The best order of 5 unequal ions in a linear harmonic trap

5 classical particles move on the x axis: 1 of kind A (charge q = 2, trap energy x²), 1 of kind B (charge q = 3, trap energy 1.5x²), 2 of kind C (charge q = 4, trap energy 2x²) and 1 of kind D (charge q = 6, trap energy 3x²). A pair at distance r adds qq′/r. Find the order in the ground state, and enclose its energy E₀.

Bounds, including the cost of other orders, are rounded outwards (lower ones down, upper ones up), and the closest rival's energy down and its slack up. Percentages come from the printed bounds.

Clusters first. Write each trap energy as kx²/2. The k total 19, so Lagrange's identity bounds the trap energy below by Σ_pairs kk′r²/38, and each pair can be minimized alone.
pair | number | energy | best r | minimum
AB | 1 | (3/19)r² + 6/r | 2.668 | 3.3728
AC | 2 | (4/19)r² + 8/r | 2.668 | 4.4971
AD | 1 | (6/19)r² + 12/r | 2.668 | 6.7456
BC | 2 | (6/19)r² + 12/r | 2.668 | 6.7456
BD | 1 | (9/19)r² + 18/r | 2.668 | 10.1184
CC | 1 | (8/19)r² + 16/r | 2.668 | 8.9941
CD | 2 | (12/19)r² + 24/r | 2.668 | 13.4912
So E₀ ≥ 78.69. The sum of a triple's three such pair energies has the minimum (certified as below) ACB 16.033 (×2), ADB 21.844 (×1), ACC 19.764 (×1), ADC 26.773 (×2), BCC 24.972 (×1), BDC 33.255 (×2), CDC 39.662 (×1). Each pair lies in 3 triples, and dividing the total by 3 gives E₀ ≥ 86.12. The 5 clusters of 4, divided by 3, give 92.26.

In a fixed order each pair energy is convex in x′ − x, so it lies above its tangent at trial positions, a constant force qq′/r². The particles then decouple. With G the net force on one from the others, minimizing kx²/2 − Gx gives E ≥ E_trial − Σ (kx − G)²/(2k) for that whole order. Take ACDCB at −3.13, −1.77, −0.16, 1.42, 2.86. For each later particle, a row gives the distance, the pair energy and the force on that particle.
A₁ | 1.36, 5.88235, 4.325 | 2.97, 4.0404, 1.36 | 4.55, 1.75824, 0.386 | 5.99, 1.00167, 0.167
C₂ | 1.61, 14.90683, 9.259 | 3.19, 5.01567, 1.572 | 4.63, 2.59179, 0.56
D₃ | 1.58, 15.18987, 9.614 | 3.02, 5.96026, 1.974
C₄ | 1.44, 8.33333, 5.787
particle | G | kx | slack
A₁ | −6.238 | −6.26 | 0.00012
C₂ | −7.066 | −7.08 | 2.5×10⁻⁵
D₃ | −0.969 | −0.96 | 6.8×10⁻⁶
C₄ | 5.785 | 5.68 | 0.0014
B₅ | 8.488 | 8.58 | 0.0014
The rows' pair energies sum to 12.68266 + 22.51429 + 21.15013 + 8.33333, and the trap adds 32.44170. The minimum for ACDCB is therefore in [97.1191, 97.1222].

trial for ACDCB | lower | upper | gap/E₀
equal spacing 1.5 from −3.2, matched to the equilibrium | 95.5 | 97.4 | 2.0%
equilibrium rounded to 0.1 | 96.91 | 97.18 | 0.28%
equilibrium rounded to 0.01 | 97.1191 | 97.1222 | 0.0032%
equilibrium rounded to 0.001 | 97.121643 | 97.121667 | 2.5×10⁻⁵%
Measured from the final upper bound, the cluster bounds leave 19%, 11% and 5.0%.

The closest rival, ACCDB, taken at −3.15, −1.81, −0.42, 1.14, 2.8, has the unbalanced forces −0.05, 0.092, 0.015, −0.1, 0.024, so it can't go below its energy less its slack, 97.396 − 0.003 = 97.393. Certifying all 30 orders (up to reflection) at their equilibria, in interval arithmetic, took 0.04 s. The table has the lowest 14 and the highest two.
rank | order | spacings | E, at least
1 | ACDCB | 1.36, 1.61, 1.58, 1.43 | 97.121661
2 | ACCDB | 1.35, 1.39, 1.56, 1.66 | 97.396
3 | ABDCC | 1.22, 1.50, 1.56, 1.50 | 97.478
4 | ACDBC | 1.36, 1.60, 1.44, 1.36 | 97.569
5 | ADCCB | 1.59, 1.57, 1.36, 1.42 | 97.577
6 | ABCDC | 1.20, 1.28, 1.55, 1.73 | 97.644
7 | ACBDC | 1.34, 1.26, 1.42, 1.73 | 97.833
8 | BADCC | 1.14, 1.33, 1.56, 1.50 | 97.859
9 | BCDAC | 1.43, 1.57, 1.30, 1.21 | 97.900
10 | BACDC | 1.12, 1.12, 1.54, 1.73 | 98.064
11 | ADCBC | 1.59, 1.56, 1.23, 1.35 | 98.066
12 | ADBCC | 1.58, 1.43, 1.22, 1.48 | 98.14
13 | BDCAC | 1.66, 1.54, 1.10, 1.19 | 98.25
14 | BCADC | 1.41, 1.09, 1.26, 1.73 | 98.27
29 | CBACD | 1.32, 0.95, 1.05, 1.61 | 99.95
30 | CCABD | 1.47, 1.05, 0.94, 1.46 | 100.00
The first equilibrium's energy is at most 97.121662. So 97.121661 ≤ E₀ ≤ 97.121662, and the ground state is ACDCB. Any inequivalent order costs at least 0.27 more, about 0.28% of E₀.